Rydberg blockade on an 18-site patch of the Lieb lattice, at detuning Δ = 4

18 atoms sit on a square grid of spacing 1 (dots are empty):
  .  1  .  2  .  .
  3  4  5  6  7  8
  .  9  . 10  .  .
 11 12 13 14 15 16
  . 17  . 18  .  .
A radius of 1.6 blockades 34 pairs. No such pair may be doubly excited. In units of half the Rabi frequency, H = −Σ σˣᵢ − Δk on the allowed configurations, where k counts excited atoms and Δ = 4. Bound the lowest energy E₀.

Bounds, including those on Hψ/ψ, ⟨k⟩ and the cliques' levels, are rounded outwards (lower ones down, upper ones up). Widths come from the printed bounds.

Keeping the blockade only inside the cliques {1,3,4}, {2,6,7}, {5,10}, {8}, {9,11}, {12,13,17}, {14,15,18}, {16} enlarges the space, which can only lower the energy. Each clique is then a superatom whose drive grows as √size, with lowest level −(4 + √(16 + 4×3))/2 > −4.646, −(4 + √(16 + 4×2))/2 > −4.45 and −(4 + √(16 + 4×1))/2 > −4.237, so E₀ ≥ −4×4.646 − 2×4.45 − 2×4.237 = −35.958.

Off-diagonal elements are ≤ 0, so E₀ ≥ min Hψ/ψ for any ψ > 0 (Barta). The N(k) configurations with k excitations leave at most F(k) atoms free to be excited. Take ψ = 1.9ᵏ. Then Hψ/ψ (last column) is lowest for an excited set that leaves the most free:
k | N | such a set | its free atoms | F | −k/1.9 − 4k − 1.9F ≥
0 | 1 | {} | {1…18} | 18 | −34.2
1 | 18 | {8} | {1…6,9…18} | 16 | −34.93
2 | 119 | {8,16} | {1…6,9…14,17,18} | 14 | −35.66
3 | 370 | {2,8,16} | {1,3,4,9…14,17,18} | 11 | −34.48
4 | 572 | {1,2,8,16} | {9…14,17,18} | 8 | −33.31
5 | 427 | {2,8,10,16,18} | {1,3,4,9,11,12,17} | 7 | −35.94
6 | 145 | {1,2,8,10,16,18} | {9,11,12,17} | 4 | −34.76
7 | 19 | {1,2,8,9,10,16,17} | {18} | 1 | −33.59
8 | 1 | {1,2,8,9,10,16,17,18} | {} | 0 | −36.22
So this ψ gives E₀ ≥ −36.22. From above, ψ = 9.4ᵏ weights the rows by N×88.36ᵏ, mostly k = 6 (1.5%), k = 7 (17.4%) and k = 8 (81.0%). The unrounded weights give ⟨k⟩ ≥ 7.794, so E₀ ≤ −(4 + 2/9.4)⟨k⟩ ≤ −32.83.

Now let ψ be any function of k. Barta gives E₀ ≥ −34.74 if every ratio r(k) = ψ(k+1)/ψ(k) has F(k)r(k) ≤ 34.74 − 4k − k/r(k−1). Rounding each down:
  r(0) = 34.74/18 → 1.93
  r(1) = (34.74 − 4 − 1/1.93)/16 → 1.888
  r(2) = (34.74 − 8 − 2/1.888)/14 → 1.834
  r(3) = (34.74 − 12 − 3/1.834)/11 → 1.918
  r(4) = (34.74 − 16 − 4/1.918)/8 → 2.081
  r(5) = (34.74 − 20 − 5/2.081)/7 → 1.762
  r(6) = (34.74 − 24 − 6/1.762)/4 → 1.833
  r(7) = (34.74 − 28 − 7/1.833)/1 → 2.921
and finally 34.74 − 32 − 8/2.921 ≈ 0.0012 ≥ 0. This is a tridiagonal eigenproblem with squared off-diagonals (k+1)F(k) = 18, 32, 42, 44, 40, 42, 28, 8. Rayleigh's upper bound replaces F(k) by its mean (k+1)N(k+1)/N(k), giving 18, 2²×119/18 ≈ 26.4, 3²×370/119 ≈ 28.0, 4²×572/370 ≈ 24.7, 5²×427/572 ≈ 18.7, 6²×145/427 ≈ 12.2, 7²×19/145 ≈ 6.42, 8²×1/19 ≈ 3.37.

Or each excited atom brings its own factor:
atoms | neighbours | factor | true occupation ≈
8, 16 | 8: {7} | 3.68 | 0.95
1, 17 | 1: {3,4,5} | 3.61 | 0.95
2, 18 | 2: {5,6,7} | 3.61 | 0.95
3, 11 | 3: {1,4,9} | 0.59 | 0.0002
4, 12 | 4: {1,3,5,9} | 0.41 | 0.0002
6, 14 | 6: {2,5,7,10} | 0.41 | 0.0002
7, 15 | 7: {2,6,8,10} | 0.59 | <0.0001
5, 13 | 5: {1,2,4,6,9,10} | 0.59 | <0.0001
9 | 9: {3,4,5,11,12,13} | 3.61 | 0.95
10 | 10: {5,6,7,13,14,15} | 3.61 | 0.95
Of the 1672 configurations, none is worse than the first of these three:
  {4,6,8,12,14,16} excited, none free: −24 − 4/0.41 − 2/3.68 ≥ −34.300
  {2,4,8,10,12,16,18} excited, none free: −28 − 3/3.61 − 2/0.41 − 2/3.68 ≥ −34.253
  {1,6,8,9,14,16,17} excited, none free: −28 − 3/3.61 − 2/0.41 − 2/3.68 ≥ −34.253
So E₀ ≥ −34.300, against −36.22 with one factor.

Barta's and Rayleigh's bounds, each optimized separately, with parameters counted after symmetry and widths relative to the 1.89255 that driving provably gains below −32:
  ψ(k), from the two tridiagonal eigenvalues (8 parameters): [−34.7388, −32.8390], 100%
  a factor per excited atom (10 parameters): [−34.2054, −33.8923], 17%
  × a function of k (17 parameters, 0.1 s): [−33.9596, −33.8924], 3.6%
  × a factor per free atom (25 parameters, 0.4 s): [−33.89347, −33.89255], 0.049%
  × pair factors at distance 2 in the blockade graph (48 parameters, 0.8 s): [−33.89322, −33.89255], 0.035%
  eigenvector (all 1672 configurations): [−33.89256, −33.89255]

Eigenvectors also give E₀ ≥ −32.0053 at Δ = 3.75 and −35.7914 at 4.25. By concavity in Δ, the ground state's ⟨k⟩ lies between 4(33.89255 − 32.0053) = 7.549 and 4(35.7914 − 33.89255) = 7.5954. So a measurement finds the one maximum independent set with probability ≥ ⟨k⟩ − 7 ≥ 0.549 (numerically 0.65).